Ground-state bootstrap of a loop of three Josephson junctions

Superconducting islands 1 and 2 and the ground, 0, are joined by the junctions 1–0, 1–2 (two pairs at a time, flux phase π) and 2–0 (area 0.75). A junction of the default area, 1, has capacitance C and Josephson energy 10, in units of e²/2C. H = 4nᵀc⁻¹n + V, where c is the capacitance matrix in units of C, nⱼ = −i ∂/∂φⱼ counts Cooper pairs, with no cut-off, and
  V = −10 cos φ₁ − 7.5 cos φ₂ + 10 cos(2φ₁ − 2φ₂).
Bound the ground energy E₀ on both sides.

Bounds are rounded outwards (lower ones down, upper ones up). Gaps and growth factors come from the printed numbers.

Here c = [2, −1; −1, 1.75], so the charging energy is 2.8n₁² + 3.2n₁n₂ + 3.2n₂². The ground state is invariant under (φ₁, φ₂) → (−φ₁, −φ₂). For an angle θ, write i[H, θ] = 2κm with [θ, m] = i, and V′ = i[m, V]. The stationarity of m sin tθ is the recursion 2κt⟨m cos tθ m⟩ = ⟨V′ sin tθ⟩ − ½κt³⟨cos tθ⟩. For instance, at t = 1:
  θ = 2φ₁ − 2φ₂: κ = 11.2, m = (3n₁ − 4n₂)/14, V′ = (15 sin φ₁ − 15 sin φ₂ − 70 sin(2φ₁ − 2φ₂))/7
    ⟨m cos θ m⟩ = (−350 + 75⟨cos(2φ₁ − φ₂)⟩ + 75⟨cos(φ₁ − 2φ₂)⟩ − 392⟨cos(2φ₁ − 2φ₂)⟩ − 75⟨cos(3φ₁ − 2φ₂)⟩ − 75⟨cos(2φ₁ − 3φ₂)⟩ + 350⟨cos(4φ₁ − 4φ₂)⟩)/1568
  θ = φ₁: κ = 2.8, m = (7n₁ + 4n₂)/7, V′ = (70 sin φ₁ + 30 sin φ₂ − 60 sin(2φ₁ − 2φ₂))/7
    ⟨m cos θ m⟩ = (175 − 49⟨cos φ₁⟩ − 175⟨cos 2φ₁⟩ − 75⟨cos(φ₁ + φ₂)⟩ + 75⟨cos(φ₁ − φ₂)⟩ − 150⟨cos(φ₁ − 2φ₂)⟩ + 150⟨cos(3φ₁ − 2φ₂)⟩)/196
  θ = φ₂: κ = 3.2, m = 0.5n₁ + n₂, V′ = 5 sin φ₁ + 7.5 sin φ₂ + 10 sin(2φ₁ − 2φ₂)
    ⟨m cos θ m⟩ = (75 − 32⟨cos φ₂⟩ − 50⟨cos(φ₁ + φ₂)⟩ + 50⟨cos(φ₁ − φ₂)⟩ − 75⟨cos 2φ₂⟩ − 100⟨cos(2φ₁ − φ₂)⟩ + 100⟨cos(2φ₁ − 3φ₂)⟩)/128

For a real periodic F, H is the local energy ε = (H exp F)/exp F plus a positive form in the operators ∂ⱼ − ∂ⱼF. Take
  F = 0.8 cos φ₁ + 0.5 cos φ₂ − 0.5 cos(2φ₁ − 2φ₂)
  ∂₁F = −0.8 sin φ₁ + sin(2φ₁ − 2φ₂)
  ∂₂F = −0.5 sin φ₂ − sin(2φ₁ − 2φ₂)
  ε = −2.696 − 7.76 cos φ₁ − 5.9 cos φ₂ + 0.896 cos 2φ₁ + 0.64 cos(φ₁ + φ₂) − 0.64 cos(φ₁ − φ₂) + 0.4 cos 2φ₂ + 0.8 cos(2φ₁ − φ₂) + 0.96 cos(φ₁ − 2φ₂) + 4.4 cos(2φ₁ − 2φ₂) − 0.96 cos(3φ₁ − 2φ₂) − 0.8 cos(2φ₁ − 3φ₂) + 1.4 cos(4φ₁ − 4φ₂)
A sum of squares proves ε ≥ −15.2, so E₀ ≥ −15.2. With more harmonics,
  F = 0.93 cos φ₁ + 0.73 cos φ₂ − 0.1 cos(φ₁ − 2φ₂) − 0.59 cos(2φ₁ − 2φ₂) + 0.02 cos(3φ₁ − 2φ₂) − 0.03 cos(4φ₁ − 4φ₂)
  ε = −4.08278 − 7.75472 cos φ₁ − 5.164 cos φ₂ + 1.22766 cos 2φ₁ + 1.08624 cos(φ₁ + φ₂) − 0.73584 cos(φ₁ − φ₂) + 0.81544 cos 2φ₂ + 1.37824 cos(2φ₁ − φ₂) + 0.4132 cos(φ₁ − 2φ₂) − 0.02336 cos(3φ₁ − φ₂) + 2.936 cos(2φ₁ − 2φ₂) − 0.3504 cos(φ₁ − 3φ₂) − 0.99368 cos(3φ₁ − 2φ₂) − 1.37824 cos(2φ₁ − 3φ₂) + 0.09672 cos(4φ₁ − 2φ₂) + 0.02336 cos(3φ₁ − 3φ₂) + 0.046 cos(2φ₁ − 4φ₂) + 0.14016 cos(4φ₁ − 3φ₂) + 0.65312 cos(3φ₁ − 4φ₂) + 0.58856 cos(4φ₁ − 4φ₂) − 0.2944 cos(5φ₁ − 4φ₂) − 0.14016 cos(4φ₁ − 5φ₂) + 0.00376 cos(6φ₁ − 4φ₂) + 0.0528 cos(5φ₁ − 6φ₂) + 0.39648 cos(6φ₁ − 6φ₂) − 0.01632 cos(7φ₁ − 6φ₂) + 0.02016 cos(8φ₁ − 8φ₂)
Now ε ≥ −14, so E₀ ≥ −14.

At level L, an operator O combines products of up to L of V's exponentials, and of up to L − 1 with one nⱼ. Every state has ⟨O†O⟩ ≥ 0, and the ground state is stationary and has ⟨O†[H, O]⟩ ≥ 0 too. The least and greatest ⟨H⟩ that they allow bound E₀, by exactly checked semidefinite duals. The gap is from the lower bound to the best trial energy, relative to the zero-point energy, E₀ − min V ≈ 10.3.

L | operators | lower, from ⟨O†O⟩ alone | lower | upper | gap | seconds
1 | 9 | −17.46 | −17.12 | none | 0.44 | 0.04
2 | 39 | −12.75 | −12.665 | −10.20 | 0.0027 | 0.4
3 | 103 | −12.653 | −12.63780 | −12.17 | 3.9×10⁻⁵ | 12

Trial states give E₀ ≤ −9.98 (a product state) and E₀ ≤ −12.63740 (all |nⱼ| ≤ 15). With constraints left out at level 2:

restriction | lower | distance from the best trial energy grows by
no exponential multiplies an nⱼ | −12.84 | ×7.3
only multiples of one term's angle | −12.81 | ×6.3
⟨O†[H, O]⟩ ≥ 0 only at level 1, stationarity kept | −12.74 | ×3.7
no new operator uses 2φ₁ − 2φ₂ | −13.04 | ×15
no new operator uses φ₁ | −12.85 | ×7.7

The constraints bound other means too. The last two columns are uncertified.

mean of | certified at level 2, with ⟨H⟩ ≤ the trial energy | an optimum of ⟨O†O⟩ ≥ 0 at level 1 | product state
cos φ₁ | [0.708, 0.721] | 0.85 | 0.77
cos(2φ₁ − 2φ₂) | [−0.559, −0.497] | −0.67 | −0.14
cos φ₂ | [0.566, 0.589] | 0.84 | 0.64
n₁² | [1.04, 1.20] | 1.06 | 0.74
n₁n₂ | [−0.73, −0.57] | −0.62 | 0 within 10⁻⁴
n₂² | [0.89, 1.05] | 0.94 | 0.56

The harmonic approximation min V + ½Σω, with min V ≈ −22.922 and ω ≈ 7.80, 15.26, gives −11.392, which is provably too high.